First stop band for sound in a laminate of three layers

Longitudinal waves cross an infinite laminate of period 1, obeying −(p u′)′ = λ w u with λ = (2πν)². Its layers have thicknesses d = 0.2, 0.2 and 0.6, moduli p = 4, 1 and 4, and densities w = 8, 5 and 12. Bound the frequencies ν₁ and ν₂ at the edges of the first gap.

Bounds are rounded outwards (lower ones down, upper ones up). Percentages come from the printed numbers, and those after “at least” are rounded down.

The edges are the two lowest antiperiodic eigenvalues λⱼ = 1/xⱼ, and by Hadamard's theorem the period's transfer matrix has (2 + tr T)/4 = Π(1 − λxⱼ). A layer with r = d/p, m = wd and φ² = λrm multiplies (u, pu′) by [[cos φ, r sin φ/φ], [−λm sin φ/φ, cos φ]]. The running product T is a power series with exact rational coefficients, shown here cut short and rounded:

through layer | r | m | T₁₁ | T₁₂ | T₂₁ | T₂₂
1 | 0.05 | 1.6 | 1 − 0.04λ + 0.00026667λ² | 0.05 − 0.00066667λ | −1.6λ + 0.021333λ² | 1 − 0.04λ + 0.00026667λ²
2 | 0.2 | 1 | 1 − 0.46λ + 0.020867λ² | 0.25 − 0.020333λ | −2.6λ + 0.25467λ² | 1 − 0.19λ + 0.0082667λ²
3 | 0.15 | 7.2 | 1 − 1.39λ + 0.42627λ² | 0.4 − 0.21083λ | −9.8λ + 6.2667λ² | 1 − 2.53λ + 0.62987λ²

The full, unrounded product has
(2 + tr T)/4 ≈ 1 − 0.98 λ + 0.2640333 λ² − 0.02768996 λ³ + 0.001548043 λ⁴ − 5.381817×10⁻⁵ λ⁵ + …

The xⱼ are the Green's operator's eigenvalues, all positive, and Newton's identities give its traces sₙ = Σ xⱼⁿ:
s₁ = Σr Σm/4 = 0.4×9.8/4 = 0.98
s₂ ≈ 0.98 s₁ − 0.2640333 × 2 ≈ 0.4323334
s₃ ≈ 0.98 s₂ − 0.2640333 s₁ + 0.02768996 × 3 ≈ 0.2480040
s₄ ≈ 0.98 s₃ − 0.2640333 s₂ + 0.02768996 s₁ − 0.001548043 × 4 ≈ 0.1498375
s₅ ≈ 0.98 s₄ − 0.2640333 s₃ + 0.02768996 s₂ − 0.001548043 s₁ + 5.381817×10⁻⁵ × 5 ≈ 0.09208274

Since x₁ ≤ s₁, ν₁ ≥ 0.160 (Lyapunov, Krein). The ratio sₙ/sₙ₋₁ bounds x₁ from below, being a weighted mean of the xⱼ. Likewise the roots of (s₃ − xs₂)(s₅ − xs₄) = (s₄ − xs₃)² are Ritz values, and bound x₁ and x₂ from below. From these s₂ to s₅, x² − 0.809508x + 0.117788 ≈ 0, so x₁ ≥ 0.61931 and x₂ ≥ 0.190. Each leaves less of s₅ for the other: x₁⁵ + x₂⁵ ≤ s₅, with x₂ ≤ x₁, gives x₁ ≤ 0.62030 and x₂ ≤ 0.251. The exact traces confirm all four. Without rounding, in terms of ν = 1/(2π√x), and ending at other traces, against a true gap of about 0.143615 (uncertified, from the roots of 2 + tr T):

last trace | ν₁ | ν₂ | share of the gap proved
1 | ≥ 0.160 | ≥ 0.227 | none
2 | [0.196, 0.240] | ≥ 0.233 | none
3 | [0.2007, 0.2102] | ≥ 0.254 | 30.5%
4 | [0.2017, 0.2038] | [0.279, 0.515] | 52.4%
5 | [0.20207, 0.20224] | [0.318, 0.365] | 80.6%
6 | [0.2021151, 0.2021247] | [0.3392, 0.3487] | 95.4%
7 | [0.2021175, 0.2021182] | [0.3445, 0.3463] | 99.1%
8 | [0.2021177, 0.2021178] | [0.34552, 0.34582] | 99.9%
9 | [0.2021177, 0.2021178] | [0.345695, 0.345747] | 99.97%

Nine traces take 16 ms and forbid 0.2021178 < ν < 0.345695, a band 52% as wide as its central frequency. By their upper bounds, the two edges supply at least 63% and 21% of s₁, and 96% and 3.8% of s₃. The travel time is Σ√(rm) ≈ 0.2828 + 0.4472 + 1.039, so Bragg's condition gives ν ≈ 0.283, inside the gap.